Two-dimensional H in a harmonic well and in an electric field of 40: a lower bound from the local energy, built term by term

An electron moves in the xz plane at distance r from a nucleus of charge 1 fixed at the origin. A harmonic trap centred on the origin has frequency 15 along z and 0 across. An electric field of 40 is parallel to z. E is the ground-state energy. In atomic units
  H = −∇²/2 + V, with V = −1/r + 40z + 225z²/2.
A large variational calculation gives E ≈ 0.42120 (computed). The task is to prove a lower bound without a basis set.

The configurations are |z| ≤ r. The lowest state is unique and has no nodes, so it is a function of r and z. With Δ = ∇²,
  |∇r|² = 1, |∇z|² = 1, ∇r·∇z = z/r, Δr = 1/r, Δz = 0.

The local energy of φ = exp(−S) is
  W = Hφ/φ = V + ΔS/2 − |∇S|²/2.
For any state ψ of this form, integration by parts gives ⟨ψ|H − W|ψ⟩ = ∫|∇ψ − ψ∇φ/φ|²/2 ≥ 0, so E ≥ inf W (Barta's inequality). Here S must be finite inside the region. It may have cusps, but no kink across a line, which would add a delta function to W. W is concave in the coefficients of S, so optimizing them is a convex problem with one constraint for each configuration, and only a few constraints are active. Adding a multiple of f to S changes W at the rate Δf/2 − ∇S·∇f. It can raise the best bound by at most its coefficient times the sum of these rates, weighted by the active constraints' Lagrange multipliers. Limits are for ε → 0⁺. Where W diverges, the constraint is that its leading coefficient is not negative, and the rates are those of that coefficient. The rates use the printed coefficients. Multipliers and optimized values are only computed. The multipliers add up to 1, apart from those where W diverges, and negligible ones are left out. “Proved” means that W ≥ the bound, with its denominators cleared, was verified rigorously for all configurations by Bernstein subdivision. Proved bounds are rounded down, and the gaps and their percentages come from the bounds and E as printed.

Start with S = αr + βz, for which
  W = (α − 2)/(2r) − α²/2 − β²/2 − αβz/r + 40z + 225z²/2.
With β = 0 and α = 2, E ≥ −5.6 is proved, which leaves a gap of 6.0 to the computed E.
At the optimum, the active constraints are:
  (1) r = 1/ε + 0.2, z = −0.2 (far away, at 90° to +z): W → −α²/2 − β²/2 − 7/2, multiplier 1
  (2) r = ε, z = 0 (at the origin, at 90° to +z): εW → α/2 − 1, multiplier 4
Constraint (1) lies on r = 1/ε + ℓ, z = −ℓ for some ℓ, where
  W → −α²/2 − β²/2 − 40ℓ + 225ℓ²/2.

Each new term comes from a scan of simple ones, with constants sized from the variational wave function. Every candidate in turn is added, with all the coefficients roughly optimized, and one is picked by how much of the gap it closes, with a penalty for a long Δf. The other candidates shown are sampled afterwards, favouring those that gain, but leaving out any that beat it or nearly tie. Pairs of the candidates shown are tried too, though some may be skipped. A pair is kept only if it looks clearly better than those tried that include the term picked and have no tiny coefficient. The search also tries dropping a term that it added earlier, or changing any constant in it. These tries are reported only when they are adopted.

Round 1. About 40 candidates are tried for a term γf, including these:
  f = z³/r, Δf = 6z/r − 5z³/r³.
  f = ln(0.2 + z²), Δf = 2/(0.2 + z²) − 4z²/(0.2 + z²)².
  f = r², Δf = 4. It makes ε²W → −2γ² at r = 1/ε, z = 0, so γ = 0.
  f = z², Δf = 2.
  f = r² − z², Δf = 2. It makes ε²W → −2γ² at r = 1/ε, z = 0, so γ = 0.
  f = 1/(0.5 + r − z), Δf = −1/(r(0.5 + r − z)²) + 4/(0.5 + r − z)³ − 4z/(r(0.5 + r − z)³).
With all the coefficients optimized again:
  f | rates at (1), (2) | weighted sum | best γ | bound
  z³/r | 0, 0 | 0 | no gain (meaning under about 1% of what is left to gain)
  ln(0.2 + z²) | 2.8, 0 | 2.8 | 1.0 | −2.9
  z² | 1, 0 | 1 | 4.3 | −1.6
  1/(0.5 + r − z) | 0, −2 | −8 | −0.060 | −5.3
Keep z², so that S = αr + βz + γz².
With γ = 4.3, β = 1.8 and α = 2.2, E ≥ −1.8 is proved, which leaves a gap of 2.2.
At the optimum, the active constraints are:
  (1) r = 0.29, z = −0.29 (along −z): multiplier 0.51
  (2) r = 0.066, z = 0.066 (along +z): multiplier 0.31
  (3) r = 1/ε + 0.16, z = −0.16 (far away, at 90° to +z): W → −α²/2 − β²/2 + 8βγ/25 − 32γ²/625 + γ − 88/25, multiplier 0.18
Constraint (1) lies on r = ℓ, z = −ℓ for some ℓ, where
  W = (α − 2)/(2ℓ) + γ − 40ℓ + 225ℓ²/2 − (α − β + 2γℓ)²/2.

Round 2. About 40 candidates are tried for a term δf, including these:
  f = z/(0.3 + r)², Δf = 6z/(0.3 + r)⁴ − 6z/(r(0.3 + r)³).
  f = ln(0.05 + r² − z²), Δf = 2/(0.05 + r² − z²) − 4r²/(0.05 + r² − z²)² + 4z²/(0.05 + r² − z²)².
  f = ln(0.3 + r² − z²), Δf = 2/(0.3 + r² − z²) − 4r²/(0.3 + r² − z²)² + 4z²/(0.3 + r² − z²)².
  f = z²/(0.1 + r), Δf = 2/(0.1 + r) − 5z²/(r(0.1 + r)²) + 2z²/(0.1 + r)³.
With all the coefficients optimized again:
  f | rates at (1), (2), (3) | weighted sum | best δ | bound
  z/(0.3 + r)² | 7.6, −72, 0 | −18 | −0.056 | −1.07
  ln(0.05 + r² − z²) | 20, 20, 0 | 16 | 0.061 | −1.40
  ln(0.3 + r² − z²) | 3.3, 3.3, 0 | 2.7 | 0.15 | −1.39
  z²/(0.1 + r) | −3.5, −1.9, 0 | −2.4 | −0.52 | −0.89
Keep z²/(0.1 + r), so that S = αr + βz + γz² + δz²/(0.1 + r).
With δ = −0.5, γ = 5.7, β = 2.05 and α = 2.3, E ≥ −0.94 is proved, which leaves a gap of 1.4.
At the optimum, the active constraints are:
  (1) r = 0.524, z = −0.256 (at 119° to +z): multiplier 0.53
  (2) r = 0.067, z = 0.048 (at 44° to +z): multiplier 0.35
  (3) r = 0.4, z = −0.4 (along −z): multiplier 0.12

Round 3. About 35 candidates are tried for a term ηf, including these:
  f = ln(0.05 + z²), Δf = 2/(0.05 + z²) − 4z²/(0.05 + z²)².
  f = 1/(2 + r − z), Δf = −1/(r(2 + r − z)²) + 4/(2 + r − z)³ − 4z/(r(2 + r − z)³).
  f = z/(0.3 + r), Δf = 2z/(0.3 + r)³ − 3z/(r(0.3 + r)²).
  f = 1/(0.2 + r + z), Δf = −1/(r(0.2 + r + z)²) + 4/(0.2 + r + z)³ + 4z/(r(0.2 + r + z)³).
  f = r² − z². It makes ε²W → −2η² at r = 1/ε, z = 0, so η = 0.
  f = z/(1 + r), Δf = 2z/(1 + r)³ − 3z/(r(1 + r)²).
With all the coefficients optimized again:
  f | rates at (1), (2), (3) | weighted sum | best η | bound
  ln(0.05 + z²) | −8.4, 10, −19 | −3.2 | −0.030 | −0.83
  1/(2 + r − z) | 0.563, −1.76, 1.13 | −0.18 | −4.8 | −0.49
  z/(0.3 + r) | 1.6, −16, 4.5 | −4.2 | −0.27 | −0.18
  1/(0.2 + r + z) | 10, 120, −31 | 44 | 0.012 | −0.52
  z/(1 + r) | 1.0, −4.5, 2.8 | −0.71 | −0.84 | −0.48
Keep z/(0.3 + r), so that S = αr + βz + γz² + δz²/(0.1 + r) + ηz/(0.3 + r).
With η = −0.3, δ = −0.5, γ = 6.07, β = 2.68 and α = 2.102, E ≥ −0.2 is proved, which leaves a gap of 0.62.
At the optimum, the active constraints are:
  (1) r = 0.361, z = −0.244 (at 133° to +z): multiplier 0.7
  (2) r = 0.054, z = −0.006 (at 96° to +z): multiplier 0.17
  (3) r = 0.25, z = 0.25 (along +z): multiplier 0.13
Constraint (3) lies on r = ℓ, z = ℓ for some ℓ, where
  W = (α − 2)/(2ℓ) + γ + 40ℓ + 225ℓ²/2 + δ/(0.1 + ℓ) − 5δℓ/(2(0.1 + ℓ)²) + δℓ²/(0.1 + ℓ)³ − 3η/(2(0.3 + ℓ)²) + ηℓ/(0.3 + ℓ)³ − (α + β + 2γℓ + 2δℓ/(0.1 + ℓ) − δℓ²/(0.1 + ℓ)² + η/(0.3 + ℓ) − ηℓ/(0.3 + ℓ)²)²/2.

Round 4. Try other constants in the term z²/(0.1 + r), written as z²/(k + r):
  k = 0.02: −0.62
  k = 0.05: −0.37
  k = 0.3: 0.07
  k = 0.5: 0.11
Keep k = 0.5, so that S = αr + βz + γz² + δz²/(0.5 + r) + ηz/(0.3 + r).
With η = −0.27, δ = −2.04, γ = 7.49, β = 2.62 and α = 2.04, E ≥ 0.1 is proved, which leaves a gap of 0.32.
At the optimum, the active constraints are:
  (1) r = 0.354, z = −0.205 (at 125° to +z): multiplier 0.7197
  (2) r = 0.15, z = 0.15 (along +z): multiplier 0.18
  (3) r = 0.035, z = −0.035 (along −z): multiplier 0.07
  (4) r = 0.56, z = −0.56 (along −z): multiplier 0.03
  (5) r = 1/ε + 5, z = −5 (far away, at 90° to +z): W → −α²/2 − β²/2 + 10βγ − 50γ² + γ + 5225/2, multiplier 0.0003

Round 5. About 35 candidates are tried for a term ζf, including these:
  f = z³/(0.1 + r)², Δf = 6z/(0.1 + r)² − 14z³/(r(0.1 + r)³) + 6z³/(0.1 + r)⁴.
  f = z/(0.1 + r)², Δf = 6z/(0.1 + r)⁴ − 6z/(r(0.1 + r)³).
  f = z²/(0.3 + r)², Δf = 2/(0.3 + r)² − 10z²/(r(0.3 + r)³) + 6z²/(0.3 + r)⁴.
  f = ln(0.05 + r² − z²).
With all the coefficients optimized again:
  f | rates at (1), (2), (3), (4), (5) | weighted sum | best ζ | bound
  z³/(0.1 + r)² | −1.5, −4.0, −2.6, 6.9, 0 | −1.8 | −0.061 | 0.19
  z/(0.1 + r)² | 0.63, −59, 910, −8.6, 0 | 53 | 0.00062 | 0.13
  z²/(0.3 + r)² | 0.48, −7.3, 4.3, −4.7, 0 | −0.81 | −0.035 | 0.12
  ln(0.05 + r² − z²) | −9.0, 20, 20, 20, 0 | −0.88 | no gain
Keep z³/(0.1 + r)², so that S = αr + βz + γz² + δz²/(0.5 + r) + ηz/(0.3 + r) + ζz³/(0.1 + r)².
With ζ = −0.06, η = −0.295, δ = −2.09, γ = 7.497, β = 2.714 and α = 2.063, E ≥ 0.18 is proved, which leaves a gap of 0.24.

In all, S = 2.063r + 2.714z + 7.497z² − 2.09z²/(0.5 + r) − 0.295z/(0.3 + r) − 0.06z³/(0.1 + r)²
gives E ≥ 0.18. The gap is 4.0% of the first one. Optimized, all the terms give 0.19, and leaving out one that was added earlier would give:
  without z²: −5.6
  without z²/(0.5 + r): −1.07
  without z/(0.3 + r): −1.09